A contact force in a quartic potential

(a) A particle on the line has H = −d²/dx² − 4δ(x) + V with V = x⁴/2 + x² + 2|x| (ħ²/2m = 1). Enclose its lowest energy E₀.
(b) As in (a), with V = x⁴/2 + 2x² + 2|x|.
(c) As in (a), with V = x⁴/2 + 4x² + 2|x|.

Bounds are rounded outwards (lower ones down, upper ones up). Gaps and percentages come from the rounded numbers as printed.

(a) The ground state is even, so work on x > 0. The energy is ∫(ψ′² + Vψ²) − 2ψ(0)². Completing the square with any W gives ∫((ψ′ + Wψ)² + Uψ²), with U = V + W′ − W², plus a boundary term. The boundary term is (W(0) − 2)ψ(0)², so W(0) = 2 gives E₀ ≥ inf U.

For W = 2, U = x⁴/2 + x² + 2x − 4, and
  U + 4 = x⁴/2 + x² + 2x ≥ 0
so E₀ ≥ −4.

With W = 2 + ax, inf U is largest near a = 0.584. For W = 2 + 3x/5, U = x⁴/2 + x² + 2x + 3/5 − (9x²/25 + 12x/5 + 4), and
  U + 173/50 = x⁴/2 + 16x²/25 − 2x/5 + 3/50 = (x − 1/3)²(x²/2 + x/3 + 37/225) + (289/450)(x − 13/51)² ≥ 0
so E₀ ≥ −173/50 = −3.46.

Upper bound. In this form of the energy a trial state needs no condition at 0. Take ψ = (1 + x)φ with φ = e^(−3x), so that ψ′/φ = −3x − 2. Averaging over the normalized φ², ⟨xⁿ⁺¹⟩/⟨xⁿ⟩ = (n + 1)/6, so ⟨x⟩ = 1/6, ⟨x²⟩ = 1/18, ⟨x³⟩ = 1/36, ⟨x⁴⟩ = 1/54, ⟨x⁵⟩ = 5/324 and ⟨x⁶⟩ = 5/324. Then
  norm = ⟨x² + 2x + 1⟩ = 1/18 + 1/3 + 1 = 25/18
  kinetic = ⟨9x² + 12x + 4⟩ = 1/2 + 2 + 4 = 13/2
  potential = ⟨x⁶/2 + x⁵ + 3x⁴/2 + 4x³ + 5x² + 2x⟩ = 5/648 + 5/324 + 1/36 + 1/9 + 5/18 + 1/3 = 167/216
Also ψ(0)²/∫φ² = 6, so E₀ ≤ (13/2 + 167/216 − 12)/(25/18) = −1021/300 < −3.403.

So −3.460 ≤ E₀ ≤ −3.403, a gap of 9.6% of the height above the sum of min V and the bare contact level (0.591). Numerically (uncertified) E₀ ≈ −3.4092. On the same scale the lower bounds −4.000 and −3.460 miss it by 100% and 8.6%, and the upper by 1.0%.

(b) The boundary term is (W(0) − 2)ψ(0)², so W(0) = 2 gives E₀ ≥ inf U.

For W = 2, U = x⁴/2 + 2x² + 2x − 4, and
  U + 4 = x⁴/2 + 2x² + 2x ≥ 0
so E₀ ≥ −4.

With W = 2 + ax, inf U is largest near a = 0.684. For W = 2 + 2x/3, U = x⁴/2 + 2x² + 2x + 2/3 − (4x²/9 + 8x/3 + 4), and
  U + 681/200 = x⁴/2 + 14x²/9 − 2x/3 + 43/600 = (200/129)(x − 43/200)² + x⁴/2 + 2x²/387 ≥ 0
so E₀ ≥ −681/200 = −3.405.

Upper bound. Take ψ = (1 + 2x + 2x²)φ with φ = e^(−4x), so that ψ′/φ = −8x² − 4x − 2. Averaging over the normalized φ², ⟨xⁿ⁺¹⟩/⟨xⁿ⟩ = (n + 1)/8, so ⟨x⟩ = 1/8, ⟨x²⟩ = 1/32, ⟨x³⟩ = 3/256, ⟨x⁴⟩ = 3/512, ⟨x⁵⟩ = 15/4096, ⟨x⁶⟩ = 45/16384, ⟨x⁷⟩ = 315/131072 and ⟨x⁸⟩ = 315/131072. Then
  norm = ⟨4x⁴ + 8x³ + 8x² + 4x + 1⟩ = 3/128 + 3/32 + 1/4 + 1/2 + 1 = 239/128
  kinetic = ⟨64x⁴ + 64x³ + 48x² + 16x + 4⟩ = 3/8 + 3/4 + 3/2 + 2 + 4 = 69/8
  potential = ⟨2x⁸ + 4x⁷ + 12x⁶ + 26x⁵ + 65x⁴/2 + 24x³ + 10x² + 2x⟩ = 315/65536 + 315/32768 + 135/4096 + 195/2048 + 195/1024 + 9/32 + 5/16 + 1/4 = 77121/65536
Also ψ(0)²/∫φ² = 8, so E₀ ≤ (69/8 + 77121/65536 − 16)/(239/128) < −3.3195.

So −3.4050 ≤ E₀ ≤ −3.3195, a gap of 13% of the height above the sum of min V and the bare contact level (0.677). Numerically (uncertified) E₀ ≈ −3.32259. On the same scale the lower bounds −4.0000 and −3.4050 miss it by 100% and 12%, and the upper by 0.46%.

(c) The boundary term is (W(0) − 2)ψ(0)², so W(0) = 2 gives E₀ ≥ inf U.

For W = 2, U = x⁴/2 + 4x² + 2x − 4, and
  U + 4 = x⁴/2 + 4x² + 2x ≥ 0
so E₀ ≥ −4.

With W = 2 + ax, inf U is largest near a = 0.874. For W = 2 + 4x/5, U = x⁴/2 + 4x² + 2x + 4/5 − (16x²/25 + 16x/5 + 4), and
  U + 53/16 = x⁴/2 + 84x²/25 − 6x/5 + 9/80 = (16/5)(x − 3/16)² + x⁴/2 + 4x²/25 ≥ 0
so E₀ ≥ −53/16 > −3.313.

Upper bound. Take ψ = (1 + 3x/2)φ with φ = e^(−7x/2), so that ψ′/φ = −21x/4 − 2. Averaging over the normalized φ², ⟨xⁿ⁺¹⟩/⟨xⁿ⟩ = (n + 1)/7, so ⟨x⟩ = 1/7, ⟨x²⟩ = 2/49, ⟨x³⟩ = 6/343, ⟨x⁴⟩ = 24/2401, ⟨x⁵⟩ = 120/16807 and ⟨x⁶⟩ = 720/117649. Then
  norm = ⟨9x²/4 + 3x + 1⟩ = 9/98 + 3/7 + 1 = 149/98
  kinetic = ⟨441x²/16 + 21x + 4⟩ = 9/8 + 3 + 4 = 65/8
  potential = ⟨9x⁶/8 + 3x⁵/2 + 19x⁴/2 + 33x³/2 + 10x² + 2x⟩ = 810/117649 + 180/16807 + 228/2401 + 99/343 + 20/49 + 2/7 = 128833/117649
Also ψ(0)²/∫φ² = 7, so E₀ ≤ (65/8 + 128833/117649 − 14)/(149/98) < −3.143.

So −3.313 ≤ E₀ ≤ −3.143, a gap of 20% of the height above the sum of min V and the bare contact level (0.839). Numerically (uncertified) E₀ ≈ −3.1609. On the same scale the lower bounds −4.000 and −3.313 miss it by 100% and 18%, and the upper by 2.1%.